Anticommuting sets for a compass model on an octahedron

Each site has a spin ½ with Pauli matrices X, Y, Z, and a string is a product of these. Enclose the lowest eigenvalue E₀ of
  (a) H = Y₁Y₂ + X₁X₃ + X₁X₄ + Z₁Z₅ + Z₂Z₃ + X₂X₄ + Z₂Z₆ + Y₃Y₅ + X₃X₆ + Z₄Z₅ + Y₄Y₆ + X₅X₆
  (b) H = Z₁Z₂ + X₁X₃ + X₁X₄ + Y₁Y₅ + Y₂Y₃ + Z₂Z₄ + X₂X₆ + Z₃Z₅ + Z₃Z₆ + X₄X₅ + Y₄Y₆ + X₅X₆

Bounds are rounded outwards (lower ones down, upper ones up). Percentages come from the rounded numbers as printed.

(a) Giving each term its own lowest eigenvalue, E₀ ≥ −12. These terms anticommute:
  Y₁Y₂ with X₁X₃, X₁X₄, Z₁Z₅, Z₂Z₃, X₂X₄, Z₂Z₆
  X₁X₃ with Z₁Z₅, Z₂Z₃, Y₃Y₅
  X₁X₄ with Z₁Z₅, Z₄Z₅, Y₄Y₆
  Z₁Z₅ with Y₃Y₅, X₅X₆
  Z₂Z₃ with X₂X₄, Y₃Y₅, X₃X₆
  X₂X₄ with Z₂Z₆, Z₄Z₅, Y₄Y₆
  Z₂Z₆ with X₃X₆, Y₄Y₆, X₅X₆
  Y₃Y₅ with X₃X₆, Z₄Z₅, X₅X₆
  X₃X₆ with Y₄Y₆
  Z₄Z₅ with Y₄Y₆, X₅X₆
  Y₄Y₆ with X₅X₆
A sum Σ aP of mutually anticommuting strings squares to Σ a², so it is at least −√(Σ a²). Splitting the terms into such groups,
  Y₁Y₂ + X₁X₃ + Z₂Z₃ ≥ −√(1 + 1 + 1) = −√3
  X₂X₄ + Z₄Z₅ + Y₄Y₆ ≥ −√(1 + 1 + 1) = −√3
  Z₁Z₅ + Y₃Y₅ + X₅X₆ ≥ −√(1 + 1 + 1) = −√3
  X₃X₆ + Z₂Z₆ ≥ −√(1 + 1) = −√2
  X₁X₄ ≥ −1
and E₀ ≥ −1 − √2 − 3√3 ≥ −7.6104.

Putting a = ⟨P⟩ gives Σ⟨P⟩² ≤ 1 on any such set. These inequalities can be added with weights, even where the sets overlap. The weighted sets
  2 × {Y₁Y₂, X₁X₃, Z₂Z₃}
  2 × {Y₁Y₂, Z₂Z₃, X₂X₄}
  2 × {Y₁Y₂, X₁X₄, Z₁Z₅}
  2 × {X₁X₃, Z₁Z₅, Y₃Y₅}
  1 × {Z₂Z₃, Y₃Y₅, X₃X₆}
  1 × {Z₁Z₅, Y₃Y₅, X₅X₆}
  3 × {Y₃Y₅, Z₄Z₅, X₅X₆}
  2 × {X₁X₄, Z₄Z₅, Y₄Y₆}
  2 × {X₂X₄, Z₂Z₆, Y₄Y₆}
  3 × {Z₂Z₆, X₃X₆, Y₄Y₆}
add up to 6⟨Y₁Y₂⟩² + 4⟨X₁X₃⟩² + 4⟨X₁X₄⟩² + 5⟨Z₁Z₅⟩² + 5⟨Z₂Z₃⟩² + 4⟨X₂X₄⟩² + 5⟨Z₂Z₆⟩² + 7⟨Y₃Y₅⟩² + 4⟨X₃X₆⟩² + 5⟨Z₄Z₅⟩² + 7⟨Y₄Y₆⟩² + 4⟨X₅X₆⟩² ≤ 20. By Cauchy–Schwarz, with each squared coupling divided by its coefficient in that sum,
  ⟨H⟩² ≤ 20·(1/6 + 1/4 + 1/4 + 1/5 + 1/5 + 1/4 + 1/5 + 1/7 + 1/4 + 1/5 + 1/7 + 1/4) = 1051/21,
so E₀ ≥ −7.0745.

For an upper bound, start from the uniform mixture with X₁X₃ = X₁X₄ = X₂X₄ = X₃X₆ = X₅X₆ = −1. With c = cos θ and s = sin θ, U = exp(iθG/2) has U†PU = cP + i·sPG if P anticommutes with G. Apply U in turn for
  G = X₁Z₃Y₅, c₁ = 24/25, s₁ = −7/25
  G = Z₁Y₂X₄, c₂ = 24/25, s₂ = −7/25
  G = X₁Z₂Y₃, c₃ = 24/25, s₃ = 7/25
  G = Z₁Y₅X₆, c₄ = 24/25, s₄ = 7/25
Only products of the fixed strings have nonzero means in the starting state, so ⟨Y₁Y₂⟩ = s₂c₄ + s₁c₂s₃s₄ = −113232/390625, ⟨X₁X₃⟩ = −c₁c₂c₃c₄ = −331776/390625, ⟨X₁X₄⟩ = −c₂c₄ + s₁s₂s₃s₄ = −357599/390625, ⟨Z₁Z₅⟩ = −c₁s₄ = −168/625, ⟨Z₂Z₃⟩ = −c₁c₂s₃ = −4032/15625, ⟨X₂X₄⟩ = −c₂c₃ = −576/625, ⟨Z₂Z₆⟩ = ⟨Z₄Z₅⟩ = ⟨Y₄Y₆⟩ = 0, ⟨Y₃Y₅⟩ = s₁ = −7/25, ⟨X₃X₆⟩ = −c₁c₃ = −576/625, ⟨X₅X₆⟩ = −c₁c₄ = −576/625. This gives ⟨H⟩ = −113232/390625 − 331776/390625 − 357599/390625 − 168/625 − 4032/15625 − 576/625 − 7/25 − 576/625 − 576/625 ≤ −5.6263.

Hence −7.0745 ≤ E₀ ≤ −5.6263, a gap of 26% of the trial energy's depth below the spectrum's mean (at 0). Numerically (uncertified) E₀ ≈ −6.4258, so the upper bound has 55% of the slack. In the numerical ground state the sets have Σ⟨P⟩² ≈ 0.81, 0.82, 0.90, 0.81, 0.90, 0.82, 0.79, 0.88, 0.79, 0.88. Equality in the bound would need, among other things, ⟨Z₂Z₆⟩ ≈ −0.57, ⟨Z₄Z₅⟩ ≈ −0.57 and ⟨Z₁Z₅⟩ ≈ −0.57, where that state has −0.42, −0.42 and −0.46.

(b) Term by term, E₀ ≥ −12. These terms anticommute:
  Z₁Z₂ with X₁X₃, X₁X₄, Y₁Y₅, Y₂Y₃, X₂X₆
  X₁X₃ with Y₁Y₅, Y₂Y₃, Z₃Z₅, Z₃Z₆
  X₁X₄ with Y₁Y₅, Z₂Z₄, Y₄Y₆
  Y₁Y₅ with Z₃Z₅, X₄X₅, X₅X₆
  Y₂Y₃ with Z₂Z₄, X₂X₆, Z₃Z₅, Z₃Z₆
  Z₂Z₄ with X₂X₆, X₄X₅, Y₄Y₆
  X₂X₆ with Z₃Z₆, Y₄Y₆
  Z₃Z₅ with X₄X₅, X₅X₆
  Z₃Z₆ with Y₄Y₆, X₅X₆
  X₄X₅ with Y₄Y₆
  Y₄Y₆ with X₅X₆
Grouping the terms,
  Z₁Z₂ + X₁X₃ ≥ −√(1 + 1) = −√2
  Y₂Y₃ + Z₂Z₄ + X₂X₆ ≥ −√(1 + 1 + 1) = −√3
  X₄X₅ + Z₃Z₅ + Y₁Y₅ ≥ −√(1 + 1 + 1) = −√3
  X₅X₆ + Z₃Z₆ + Y₄Y₆ ≥ −√(1 + 1 + 1) = −√3
  X₁X₄ ≥ −1
and E₀ ≥ −1 − √2 − 3√3 ≥ −7.6104.

The weighted sets
  2 × {Z₁Z₂, X₁X₃, Y₂Y₃}
  1 × {X₁X₃, Y₂Y₃, Z₃Z₅}
  1 × {Z₁Z₂, X₁X₃, Y₁Y₅}
  2 × {Z₁Z₂, X₁X₄, Y₁Y₅}
  4 × {Y₁Y₅, Z₃Z₅, X₄X₅}
  3 × {Y₂Y₃, Z₂Z₄, X₂X₆}
  2 × {X₁X₄, Z₂Z₄, Y₄Y₆}
  1 × {X₂X₆, Z₃Z₆, Y₄Y₆}
  4 × {Z₃Z₆, Y₄Y₆, X₅X₆}
add up to 5⟨Z₁Z₂⟩² + 4⟨X₁X₃⟩² + 4⟨X₁X₄⟩² + 7⟨Y₁Y₅⟩² + 6⟨Y₂Y₃⟩² + 5⟨Z₂Z₄⟩² + 4⟨X₂X₆⟩² + 5⟨Z₃Z₅⟩² + 5⟨Z₃Z₆⟩² + 4⟨X₄X₅⟩² + 7⟨Y₄Y₆⟩² + 4⟨X₅X₆⟩² ≤ 20. By Cauchy–Schwarz,
  ⟨H⟩² ≤ 20·(1/5 + 1/4 + 1/4 + 1/7 + 1/6 + 1/5 + 1/4 + 1/5 + 1/5 + 1/4 + 1/7 + 1/4) = 1051/21,
so E₀ ≥ −7.0745.

For an upper bound, take these blocks side by side (unnormalized, with Z = 1 on ↑):
  3|↑↑↑⟩ − 4|↑↑↓⟩ + 6|↑↓↑⟩ − 4|↑↓↓⟩ + 4|↓↑↑⟩ − 6|↓↑↓⟩ + 4|↓↓↑⟩ − 3|↓↓↓⟩ on sites 1, 2 and 4, with ⟨X₁⟩ = 72/77, ⟨Y₁⟩ = ⟨Y₂⟩ = ⟨Y₄⟩ = 0, ⟨X₂⟩ = 68/77, ⟨X₄⟩ = −72/77, ⟨X₁X₄⟩ = −68/77, ⟨Z₁Z₂⟩ = ⟨Z₂Z₄⟩ = −27/77
  3|↑↑↑⟩ − 4|↑↑↓⟩ + 4|↑↓↑⟩ − 6|↑↓↓⟩ − 6|↓↑↑⟩ + 4|↓↑↓⟩ − 4|↓↓↑⟩ + 3|↓↓↓⟩ on sites 3, 5 and 6, with ⟨X₃⟩ = ⟨X₅X₆⟩ = −68/77, ⟨Y₃⟩ = ⟨Y₅⟩ = ⟨Y₆⟩ = 0, ⟨X₅⟩ = 72/77, ⟨X₆⟩ = −72/77, ⟨Z₃Z₅⟩ = ⟨Z₃Z₆⟩ = −27/77
A term's mean is the product of its parts' means in the blocks. This gives ⟨H⟩ = −27/77 + (72/77)·(−68/77) − 68/77 − 27/77 + (68/77)·(−72/77) − 27/77 − 27/77 + (−72/77)·(72/77) − 68/77 ≤ −5.6947.

Hence −7.0745 ≤ E₀ ≤ −5.6947, a gap of 24% of the trial energy's depth below the spectrum's mean (at 0). Numerically E₀ ≈ −6.1834, so the lower bound has 65% of the slack. In the ground state the sets have Σ⟨P⟩² ≈ 0.76, 0.75, 0.78, 0.86, 0.86, 0.75, 0.86, 0.78, 0.86. Equality in the bound would need, among other things, ⟨Y₂Y₃⟩ ≈ −0.47, ⟨Y₁Y₅⟩ ≈ −0.40 and ⟨Y₄Y₆⟩ ≈ −0.40, where that state has −0.19, −0.23 and −0.23.